Which parts of the repulsion open the window

Example 1: BCl at 1.39 Å (singlet), in 6-31G*

BCl, with its nuclei 1.39 Å apart along z. We keep 10 electrons in 26 localized RHF/6-31G* orbitals, and freeze 12 core electrons. Filled in Hartree–Fock: 1 = sp(B), 2 = σ(B–Cl), 3 = πx(B–Cl), 4 = πy(B–Cl), 5 = sp(Cl). Empty: 6 = σ*(B–Cl), 7 = πx*(B–Cl), 8 = πy*(B–Cl). Outer (empty, and beyond the valence shells): 9–17 = s, px, py, pz, dxy, dyz, dz², dxz, dx²−y² on B; 18–26 = s, px, py, pz, dxy, dyz, dz², dxz, dx²−y² on Cl.

H is the Hamiltonian in these orbitals, defined by its integrals rounded to doubles, and E₀ is its lowest singlet energy, in this finite basis and not the continuum. Energies are in millihartree, measured from the Hartree–Fock energy, rounded to −484.01232 hartree. Hartree–Fock means the solution that our iterations reach, which need not be the lowest. Bounds are proved, rounding errors included, and other numbers are only computed. The bounds are rounded outwards, and the windows between them come from the printed numbers. A solve can stop short of its optimum, usually by under 0.1 millihartree, so two solves of the same program can differ slightly.

A lower bound L comes from a semidefinite program that writes H − L as a sum of squares, plus terms that vanish at this electron number and spin. The P, Q and G conditions supply the squares O†O in which O is a sum of terms a_p a_q (P), of terms a†_p a†_q (Q), or of terms a†_p a_q and a constant (G). The T2′ condition supplies (C + u)†(C + u) + (C + v)(C + v)†, whose three-body parts cancel. Here C is a sum of cubic terms a†_p a_q a_r, and u and v are sums of single annihilators. The T1 condition supplies C†C + CC† with C a sum of terms a_p a_q a_r. For a singlet, T1 and T2′ each split by the spin of C, into a doublet and a quartet part. The quartet part of T2′ has no u or v, so it is plain T2. The dual program minimizes the energy over one- and two-electron density matrices that give the vanishing terms a zero mean and no allowed square a negative one. No real state need have these relaxed density matrices. A square's mean is a quadratic form in its coefficients, so each condition says that this form's matrix has no negative eigenvalue. To write it, we normal-order the terms with respect to Hartree–Fock, and count distinct products of spin-orbital operators as orthonormal.

In the tables of lower bounds, each row adds its own conditions to P, Q and G. T2′ there means its doublet part. Some rows restrict the index triples pqr of C, but not u and v. Occupied means filled in Hartree–Fock, and outer orbitals are the empty ones beyond the valence shells. Before the bound comes the lowest eigenvalue of the added matrix at the relaxed density matrices of P, Q and G (in the last row, of T1 and the T2 quartet at those of T2′), in thousandths. A negative eigenvalue is a violation, and any above −0.05 is shown as 0. Upper bounds come from selected-CI trial states of up to about a million determinants. For each state we try two or more choices of orbitals and starting point, suggested by a rough solve with the whole T2′ doublet, and keep the most promising. The number in brackets after each upper bound is the state's second-order perturbation correction, which estimates how far the bound is from the truth, unless the search has missed a lower state. Where a second-order correction has too many terms to sum, we estimate it from a random sample of them.

Write H as its Hartree–Fock energy plus F + V, where F is the Fock operator and V the repulsion, both normal-ordered with respect to Hartree–Fock. Without V the lower bound would be exact: the orbital energies have a gap of 459, and for any chemical potential μ in that gap, F − μ(N̂ − N) is a sum of squares, where N̂ counts the electrons and N is their number. To see what makes it inexact we now alter H, and let E₀ be the lowest singlet energy of each altered Hamiltonian.

First we raise the energy of every empty orbital in F by δ, which weakens the correlation. Let E₂ be the second-order (MP2) energy. From the second table on, the exponent is the power of E₂ that the window follows since the table before, wherever both windows exceed 0.02.

At δ = 1500, E₂ = −90.5 and E₀ ≤ −95.521 (−0.01).
conditions | T2′ triples | lowest eigenvalue | E₀ ≥ | window
P, Q and G alone | 0 | – | −118.468 | 22.947
T1 | – | −1.5 | −113.849 | 18.328
T2′ with at least two indices occupied | 1700 | −2.1 | −100.235 | 4.714
T2′ in full | 17576 | −5.5 | −95.637 | 0.116
T2′, T1 and the T2 quartet | – | 0 | −95.637 | 0.116

At δ = 500, E₂ = −138.7 and E₀ ≤ −151.589 (−0.09).
conditions | T2′ triples | lowest eigenvalue | E₀ ≥ | window | exponent
P, Q and G alone | 0 | – | −190.080 | 38.491 | 1.2
T1 | – | −4.4 | −182.552 | 30.963 | 1.2
T2′ with at least two indices occupied | 1700 | −5.1 | −165.414 | 13.825 | 2.5
T2′ in full | 17576 | −13.2 | −152.117 | 0.528 | 3.5
T2′, T1 and the T2 quartet | – | 0 | −152.117 | 0.528 | 3.5

At δ = 300, E₂ = −155.8 and E₀ ≤ −172.973 (−0.15).
conditions | T2′ triples | lowest eigenvalue | E₀ ≥ | window | exponent
P, Q and G alone | 0 | – | −218.339 | 45.366 | 1.4
T1 | – | −6.5 | −209.784 | 36.811 | 1.5
T2′ with at least two indices occupied | 1700 | −7.0 | −192.094 | 19.121 | 2.8
T2′ in full | 17576 | −17.3 | −173.808 | 0.835 | 3.9
T2′, T1 and the T2 quartet | – | 0 | −173.807 | 0.834 | 3.9

At δ = 0, E₂ = −192.7 and E₀ ≤ −225.304 (−0.48).
conditions | T2′ triples | lowest eigenvalue | E₀ ≥ | window | exponent
P, Q and G alone | 0 | – | −290.897 | 65.593 | 1.7
T1 | – | −15.8 | −280.126 | 54.822 | 1.9
T2′ with at least two indices occupied | 1700 | −13.6 | −263.815 | 38.511 | 3.3
T2′ in full | 17576 | −32.3 | −227.612 | 2.308 | 4.8
T2′, T1 and the T2 quartet | – | 0 | −227.612 | 2.308 | 4.8

At δ = −90, E₂ = −208.2 and E₀ ≤ −254.829 (−0.88).
conditions | T2′ triples | lowest eigenvalue | E₀ ≥ | window | exponent
P, Q and G alone | 0 | – | −334.599 | 79.770 | 2.5
T1 | – | −26.1 | −322.690 | 67.861 | 2.8
T2′ with at least two indices occupied | 1700 | −15.5 | −309.314 | 54.485 | 4.5
T2′ in full | 17576 | −45.2 | −258.887 | 4.058 | 7.3
T2′, T1 and the T2 quartet | – | 0 | −258.887 | 4.058 | 7.3

Now we go back to the true F and V, but keep only some classes of V's terms. The class (pq|rs) holds the terms that move one electron from q to p and another from s to r, and their adjoints, where f is a filled orbital and e an empty one.
- (fe|fe): double excitations.
- (fe|ef): exchange between a hole and a particle.
- (ff|ee): attraction between a hole and a particle.
- (ff|ff): scattering of two holes.
- (ee|ee): scattering of two particles.
- (ff|fe): a hole making a particle–hole pair.
- (ee|fe): a particle making a particle–hole pair.
We start from the double excitations alone. Each round tries adding each other class, and keeps the addition that leaves the narrowest T2′ window. We never keep the attraction without both kinds of scattering, which balance it. Before each result we give the first-order change in energy, from the previous trial state. The count of electrons is for the new trial state.

Round 1.
added | first-order change | electrons in empty orbitals | E₀ ≤ | with P, Q and G, ≥ | window | lowest T2′ eigenvalue | with T2′, ≥ | window
nothing, so (fe|fe) alone | – | 0.146 | −188.65 (−0.07) | −235.74 | 47.09 | −20.7 | −188.74 | 0.09
(fe|ef) | 52.1 | 0.092 | −149.53 (−0.03) | −182.32 | 32.79 | −12.9 | −149.70 | 0.17
(ff|ee), (ff|ff) and (ee|ee) | −71.6 | 0.476 | −314.97 (−0.46) | −440.28 | 125.31 | −78.5 | −319.74 | 4.77
(ff|ff) | 40.1 | 0.097 | −157.16 (−0.02) | −171.49 | 14.33 | −3.9 | −158.20 | 1.04
(ee|ee) | 46.1 | 0.093 | −153.16 (−0.02) | −167.31 | 14.15 | −4.4 | −154.08 | 0.92
(ff|fe) | 0.0 | 0.162 | −195.42 (−0.24) | −254.33 | 58.91 | −22.9 | −196.26 | 0.84
(ee|fe) | 0.0 | 0.169 | −198.79 (−0.30) | −264.39 | 65.60 | −28.0 | −200.03 | 1.24
We add (fe|ef).

Round 2.
added | first-order change | electrons in empty orbitals | E₀ ≤ | with P, Q and G, ≥ | window | lowest T2′ eigenvalue | with T2′, ≥ | window
(ff|ee), (ff|ff) and (ee|ee) | −44.1 | 0.226 | −216.95 (−0.13) | −277.80 | 60.85 | −27.4 | −218.58 | 1.63
(ff|ff) | 25.4 | 0.065 | −128.70 (−0.01) | −140.04 | 11.34 | −3.0 | −129.19 | 0.49
(ee|ee) | 29.6 | 0.063 | −125.77 (−0.01) | −136.79 | 11.02 | −3.1 | −126.24 | 0.47
(ff|fe) | 0.0 | 0.098 | −152.92 (−0.10) | −191.12 | 38.20 | −13.5 | −153.51 | 0.59
(ee|fe) | 0.0 | 0.101 | −154.61 (−0.14) | −196.17 | 41.56 | −16.6 | −155.24 | 0.63
We add (ee|ee).

Round 3.
added | first-order change | electrons in empty orbitals | E₀ ≤ | with P, Q and G, ≥ | window | lowest T2′ eigenvalue | with T2′, ≥ | window
(ff|ee) and (ff|ff) | −50.4 | 0.226 | −216.95 (−0.13) | −277.80 | 60.85 | −27.4 | −218.58 | 1.63
(ff|ff) | 16.8 | 0.048 | −111.27 (0.00) | −116.41 | 5.14 | −1.5 | −111.78 | 0.51
(ff|fe) | 0.0 | 0.066 | −127.90 (−0.03) | −140.91 | 13.01 | −3.3 | −128.58 | 0.68
(ee|fe) | 0.0 | 0.067 | −128.81 (−0.04) | −141.39 | 12.58 | −3.3 | −129.51 | 0.70
We add (ff|ff).

Last, we sort V's terms by how local they are. Put each empty orbital with the filled orbital that it has the largest exchange integral with. That gives the domains {1, 7–17}, {2, 6}, {3, 19, 22, 26}, {4, 20} and {5, 18, 21, 23–25}, each with one pair of electrons. We keep all of F. The only terms that the last row lacks are those that transfer two electrons between domains.
terms kept | first-order change | electrons in empty orbitals | E₀ ≤ | with P, Q and G, ≥ | window | lowest T2′ eigenvalue | with T2′, ≥ | window
all four indices in one domain | – | 0.123 | −57.14 (0.00) | −57.41 | 0.27 | −4.2 | −57.16 | 0.02
also those that leave each electron in its own domain | −0.3 | 0.145 | −77.17 (0.00) | −80.98 | 3.81 | −13.6 | −77.25 | 0.08
also those that swap electrons between two domains | 3.4 | 0.146 | −76.00 (0.00) | −83.52 | 7.52 | −11.0 | −76.10 | 0.10
also those that transfer one electron in all | 1.2 | 0.210 | −162.24 (−0.17) | −232.33 | 70.09 | −36.0 | −164.36 | 2.12

Example 2: BCl at 2.10 Å (singlet), in 6-31G*

The definitions and methods carry over from above, with every symbol now referring to this example.

BCl, with its nuclei 2.10 Å apart along z. We keep 10 electrons in 26 localized RHF/6-31G* orbitals, and freeze 12 core electrons. Filled in Hartree–Fock: 1 = s(B), 2 = σ(B–Cl), 3 = s(Cl), 4 = px(Cl), 5 = py(Cl). Empty: 6 = px(B), 7 = py(B), 8 = σ*(B–Cl). Outer (empty, and beyond the valence shells): 9–17 = s, px, py, pz, dxy, dyz, dz², dxz, dx²−y² on B; 18–26 = s, px, py, pz, dxy, dyz, dz², dxz, dx²−y² on Cl.

Energies are in millihartree, measured from the Hartree–Fock energy, rounded to −484.07495 hartree.

Write H as its Hartree–Fock energy plus F + V, where F is the Fock operator and V the repulsion, both normal-ordered with respect to Hartree–Fock. Without V the lower bound would be exact: the orbital energies have a gap of 451, and for any chemical potential μ in that gap, F − μ(N̂ − N) is a sum of squares, where N̂ counts the electrons and N is their number.

First we raise the energy of every empty orbital in F by δ, which weakens the correlation.

At δ = 2000, E₂ = −69.7 and E₀ ≤ −73.045 (0.00).
conditions | T2′ triples | lowest eigenvalue | E₀ ≥ | window
P, Q and G alone | 0 | – | −89.651 | 16.606
T1 | – | −1.1 | −86.071 | 13.026
T2′ with at most one outer index | 3968 | −1.8 | −74.705 | 1.660
T2′ in full | 17576 | −3.6 | −73.100 | 0.055
T2′, T1 and the T2 quartet | – | 0 | −73.100 | 0.055

At δ = 500, E₂ = −128.4 and E₀ ≤ −141.872 (−0.05).
conditions | T2′ triples | lowest eigenvalue | E₀ ≥ | window | exponent
P, Q and G alone | 0 | – | −176.153 | 34.281 | 1.2
T1 | – | −5.7 | −168.735 | 26.863 | 1.2
T2′ with at most one outer index | 3968 | −10.2 | −148.908 | 7.036 | 2.4
T2′ in full | 17576 | −13.6 | −142.330 | 0.458 | 3.5
T2′, T1 and the T2 quartet | – | 0 | −142.330 | 0.458 | 3.5

At δ = 300, E₂ = −145.5 and E₀ ≤ −164.212 (−0.09).
conditions | T2′ triples | lowest eigenvalue | E₀ ≥ | window | exponent
P, Q and G alone | 0 | – | −205.048 | 40.836 | 1.4
T1 | – | −8.4 | −196.474 | 32.262 | 1.5
T2′ with at most one outer index | 3968 | −16.4 | −173.858 | 9.646 | 2.5
T2′ in full | 17576 | −20.2 | −164.977 | 0.765 | 4.1
T2′, T1 and the T2 quartet | – | 0 | −164.977 | 0.765 | 4.1

At δ = 0, E₂ = −183.6 and E₀ ≤ −223.968 (−0.34).
conditions | T2′ triples | lowest eigenvalue | E₀ ≥ | window | exponent
P, Q and G alone | 0 | – | −285.799 | 61.831 | 1.8
T1 | – | −17.6 | −274.948 | 50.980 | 2.0
T2′ with at most one outer index | 3968 | −46.2 | −242.789 | 18.821 | 2.9
T2′ in full | 17576 | −51.0 | −226.756 | 2.788 | 5.6
T2′, T1 and the T2 quartet | – | 0 | −226.756 | 2.788 | 5.6

At δ = −90, E₂ = −200.4 and E₀ ≤ −260.615 (−0.69).
conditions | T2′ triples | lowest eigenvalue | E₀ ≥ | window | exponent
P, Q and G alone | 0 | – | −339.909 | 79.294 | 2.8
T1 | – | −26.9 | −327.613 | 66.998 | 3.1
T2′ with at most one outer index | 3968 | −82.9 | −287.926 | 27.311 | 4.3
T2′ in full | 17576 | −86.9 | −267.665 | 7.050 | 10.6
T2′, T1 and the T2 quartet | – | −1.6 | −267.268 | 6.653 | 9.9

Now we go back to the true F and V, but keep only some classes of V's terms.
We start from the double excitations alone.

Round 1.
added | first-order change | electrons in empty orbitals | E₀ ≤ | with P, Q and G, ≥ | window | lowest T2′ eigenvalue | with T2′, ≥ | window
nothing, so (fe|fe) alone | – | 0.155 | −179.56 (−0.04) | −219.90 | 40.34 | −24.0 | −179.64 | 0.08
(fe|ef) | 49.3 | 0.098 | −142.63 (−0.02) | −171.27 | 28.64 | −15.2 | −142.80 | 0.17
(ff|ee), (ff|ff) and (ee|ee) | −70.2 | 0.573 | −311.41 (−0.31) | −429.55 | 118.14 | −124.3 | −316.99 | 5.58
(ff|ff) | 40.4 | 0.100 | −148.30 (−0.01) | −161.48 | 13.18 | −3.9 | −149.28 | 0.98
(ee|ee) | 48.1 | 0.095 | −143.51 (−0.01) | −156.09 | 12.58 | −4.0 | −144.35 | 0.84
(ff|fe) | 0.0 | 0.183 | −189.27 (−0.16) | −243.05 | 53.78 | −22.9 | −190.34 | 1.07
(ee|fe) | 0.0 | 0.186 | −191.97 (−0.20) | −253.86 | 61.89 | −41.3 | −193.72 | 1.75
We add (fe|ef).

Round 2.
added | first-order change | electrons in empty orbitals | E₀ ≤ | with P, Q and G, ≥ | window | lowest T2′ eigenvalue | with T2′, ≥ | window
(ff|ee), (ff|ff) and (ee|ee) | −43.6 | 0.263 | −213.00 (−0.07) | −268.58 | 55.58 | −46.9 | −214.85 | 1.85
(ff|ff) | 25.6 | 0.068 | −121.87 (−0.01) | −132.14 | 10.27 | −2.9 | −122.34 | 0.47
(ee|ee) | 31.4 | 0.064 | −118.13 (0.00) | −127.77 | 9.64 | −3.0 | −118.56 | 0.43
(ff|fe) | 0.0 | 0.107 | −146.90 (−0.06) | −181.34 | 34.44 | −13.3 | −147.50 | 0.60
(ee|fe) | 0.0 | 0.110 | −148.66 (−0.07) | −187.39 | 38.73 | −22.7 | −149.31 | 0.65
We add (ee|ee).

Last, we sort V's terms by how local they are. Put each empty orbital with the filled orbital that it has the largest exchange integral with. That gives the domains {1, 6, 7, 9–17}, {2, 8, 21, 24}, {3, 18}, {4, 19, 22, 25, 26} and {5, 20, 23}, each with one pair of electrons.
terms kept | first-order change | electrons in empty orbitals | E₀ ≤ | with P, Q and G, ≥ | window | lowest T2′ eigenvalue | with T2′, ≥ | window
all four indices in one domain | – | 0.173 | −74.89 (0.00) | −75.51 | 0.62 | −6.2 | −74.93 | 0.04
also those that leave each electron in its own domain | −1.1 | 0.226 | −114.05 (0.00) | −120.24 | 6.19 | −21.3 | −114.21 | 0.16
also those that swap electrons between two domains | 3.9 | 0.232 | −117.56 (0.00) | −131.45 | 13.89 | −21.8 | −117.81 | 0.25
also those that transfer one electron in all | 3.0 | 0.278 | −186.36 (−0.13) | −244.71 | 58.35 | −54.0 | −188.72 | 2.36

Example 3: PCl at 1.97 Å (singlet), in 6-31G*

The definitions and methods carry over from above, with every symbol now referring to this example.

PCl, with its nuclei 1.97 Å apart along z. We keep 12 electrons in 26 localized RHF/6-31G* orbitals, and freeze 20 core electrons. Filled in Hartree–Fock: 1 = s(P), 2 = px(P), 3 = σ(P–Cl), 4 = s(Cl), 5 = py(Cl), 6 = px(Cl). Empty: 7 = py(P), 8 = σ*(P–Cl). Outer (empty, and beyond the valence shells): 9–17 = s, px, py, pz, dxy, dyz, dz², dxz, dx²−y² on P; 18–26 = s, px, py, pz, dxy, dyz, dz², dxz, dx²−y² on Cl.

Energies are in millihartree, measured from the Hartree–Fock energy, rounded to −800.12285 hartree.

Write H as its Hartree–Fock energy plus F + V, where F is the Fock operator and V the repulsion, both normal-ordered with respect to Hartree–Fock. Without V the lower bound would be exact: the orbital energies have a gap of 280, and for any chemical potential μ in that gap, F − μ(N̂ − N) is a sum of squares, where N̂ counts the electrons and N is their number.

First we raise the energy of every empty orbital in F by δ, which weakens the correlation.

At δ = 1500, E₂ = −95.1 and E₀ ≤ −100.758 (−0.03).
conditions | T2′ triples | lowest eigenvalue | E₀ ≥ | window
P, Q and G alone | 0 | – | −128.972 | 28.214
T1 | – | −1.6 | −123.233 | 22.475
T2 quartet | – | −1.5 | −115.350 | 14.592
T2′ with q and r occupied | 936 | −2.4 | −108.757 | 7.999
T2′ in full | 17576 | −6.2 | −100.912 | 0.154
T2′, T1 and the T2 quartet | – | 0 | −100.912 | 0.154

At δ = 800, E₂ = −126.9 and E₀ ≤ −137.574 (−0.10).
conditions | T2′ triples | lowest eigenvalue | E₀ ≥ | window | exponent
P, Q and G alone | 0 | – | −177.264 | 39.690 | 1.2
T1 | – | −3.0 | −169.443 | 31.869 | 1.2
T2 quartet | – | −2.9 | −159.612 | 22.038 | 1.4
T2′ with q and r occupied | 936 | −4.6 | −153.062 | 15.488 | 2.3
T2′ in full | 17576 | −11.4 | −137.997 | 0.423 | 3.5
T2′, T1 and the T2 quartet | – | 0 | −137.997 | 0.423 | 3.5

At δ = 150, E₂ = −186.6 and E₀ ≤ −213.181 (−0.63).
conditions | T2′ triples | lowest eigenvalue | E₀ ≥ | window | exponent
P, Q and G alone | 0 | – | −282.976 | 69.795 | 1.5
T1 | – | −8.7 | −271.680 | 58.499 | 1.6
T2 quartet | – | −7.3 | −258.227 | 45.046 | 1.9
T2′ with q and r occupied | 936 | −10.2 | −256.618 | 43.437 | 2.7
T2′ in full | 17576 | −27.9 | −215.288 | 2.107 | 4.2
T2′, T1 and the T2 quartet | – | 0 | −215.288 | 2.107 | 4.2

At δ = 0, E₂ = −210.4 and E₀ ≤ −258.062 (−2.0).
conditions | T2′ triples | lowest eigenvalue | E₀ ≥ | window | exponent
P, Q and G alone | 0 | – | −366.521 | 108.459 | 3.7
T1 | – | −12.9 | −353.281 | 95.219 | 4.1
T2 quartet | – | −13.5 | −336.357 | 78.295 | 4.6
T2′ with q and r occupied | 936 | −9.8 | −349.166 | 91.104 | 6.2
T2′ in full | 17576 | −55.0 | −266.054 | 7.992 | 11.1
T2′, T1 and the T2 quartet | – | −0.3 | −266.052 | 7.990 | 11.1

At δ = −60, E₂ = −222.0 and E₀ ≤ −376.745 (−2.6).
conditions | T2′ triples | lowest eigenvalue | E₀ ≥ | window | exponent
P, Q and G alone | 0 | – | −473.022 | 96.277 | −2.2
T1 | – | −17.1 | −459.883 | 83.138 | −2.5
T2 quartet | – | −12.4 | −444.629 | 67.884 | −2.7
T2′ with q and r occupied | 936 | −8.7 | −459.772 | 83.027 | −1.7
T2′ in full | 17576 | −59.9 | −382.862 | 6.117 | −5.0
T2′, T1 and the T2 quartet | – | 0 | −382.862 | 6.117 | −5.0

Now we go back to the true F and V, but keep only some classes of V's terms.
We start from the double excitations alone.

Round 1.
added | first-order change | electrons in empty orbitals | E₀ ≤ | with P, Q and G, ≥ | window | lowest T2′ eigenvalue | with T2′, ≥ | window
nothing, so (fe|fe) alone | – | 0.169 | −205.81 (−0.23) | −266.77 | 60.96 | −23.0 | −206.11 | 0.30
(fe|ef) | 56.3 | 0.107 | −163.35 (−0.10) | −205.32 | 41.97 | −14.2 | −163.62 | 0.27
(ff|ee), (ff|ff) and (ee|ee) | −79.6 | 0.595 | −345.23 (−2.1) | −515.07 | 169.84 | −95.2 | −356.80 | 11.57
(ff|ff) | 43.9 | 0.113 | −171.29 (−0.07) | −191.12 | 19.83 | −5.2 | −172.68 | 1.39
(ee|ee) | 50.0 | 0.109 | −167.14 (−0.07) | −185.61 | 18.47 | −5.5 | −168.37 | 1.23
(ff|fe) | 0.0 | 0.193 | −215.30 (−0.64) | −297.64 | 82.34 | −28.7 | −217.16 | 1.86
(ee|fe) | 0.0 | 0.199 | −218.81 (−0.79) | −316.84 | 98.03 | −39.5 | −221.47 | 2.66
We add (fe|ef).

Round 2.
added | first-order change | electrons in empty orbitals | E₀ ≤ | with P, Q and G, ≥ | window | lowest T2′ eigenvalue | with T2′, ≥ | window
(ff|ee), (ff|ff) and (ee|ee) | −49.7 | 0.354 | −240.98 (−0.55) | −326.89 | 85.91 | −37.0 | −244.50 | 3.52
(ff|ff) | 28.2 | 0.076 | −140.31 (−0.04) | −155.55 | 15.24 | −3.8 | −140.99 | 0.68
(ee|ee) | 32.4 | 0.073 | −137.30 (−0.03) | −151.34 | 14.04 | −3.8 | −137.93 | 0.63
(ff|fe) | 0.0 | 0.116 | −167.88 (−0.26) | −219.08 | 51.20 | −15.8 | −168.84 | 0.96
(ee|fe) | 0.0 | 0.119 | −169.81 (−0.30) | −228.43 | 58.62 | −20.9 | −170.84 | 1.03
We add (ee|ee).

Round 3.
added | first-order change | electrons in empty orbitals | E₀ ≤ | with P, Q and G, ≥ | window | lowest T2′ eigenvalue | with T2′, ≥ | window
(ff|ee) and (ff|ff) | −56.2 | 0.354 | −240.98 (−0.55) | −326.89 | 85.91 | −37.0 | −244.50 | 3.52
(ff|ff) | 18.6 | 0.056 | −121.30 (−0.02) | −128.08 | 6.78 | −1.7 | −121.97 | 0.67
(ff|fe) | 0.0 | 0.078 | −140.20 (−0.09) | −157.13 | 16.93 | −4.3 | −141.17 | 0.97
(ee|fe) | 0.0 | 0.079 | −141.25 (−0.10) | −157.56 | 16.31 | −4.1 | −142.21 | 0.96
We add (ff|ff).

Last, we sort V's terms by how local they are. Put each empty orbital with the filled orbital that it has the largest exchange integral with. That gives the domains {1, 7, 9, 11, 12, 14, 15}, {2, 10, 13, 16, 17}, {3, 8}, {4, 18, 21, 24}, {5, 20, 23} and {6, 19, 22, 25, 26}, each with one pair of electrons.
terms kept | first-order change | electrons in empty orbitals | E₀ ≤ | with P, Q and G, ≥ | window | lowest T2′ eigenvalue | with T2′, ≥ | window
all four indices in one domain | – | 0.084 | −57.17 (0.00) | −57.68 | 0.51 | −9.2 | −57.19 | 0.02
also those that leave each electron in its own domain | −0.5 | 1.082 | −149.38 (−0.01) | −162.97 | 13.59 | −17.9 | −149.86 | 0.48
also those that swap electrons between two domains | 55.6 | 0.155 | −111.74 (−0.01) | −149.39 | 37.65 | −32.1 | −114.48 | 2.74
also those that transfer one electron in all | 2.4 | 1.176 | −214.31 (−0.95) | −322.68 | 108.37 | −63.1 | −219.94 | 5.63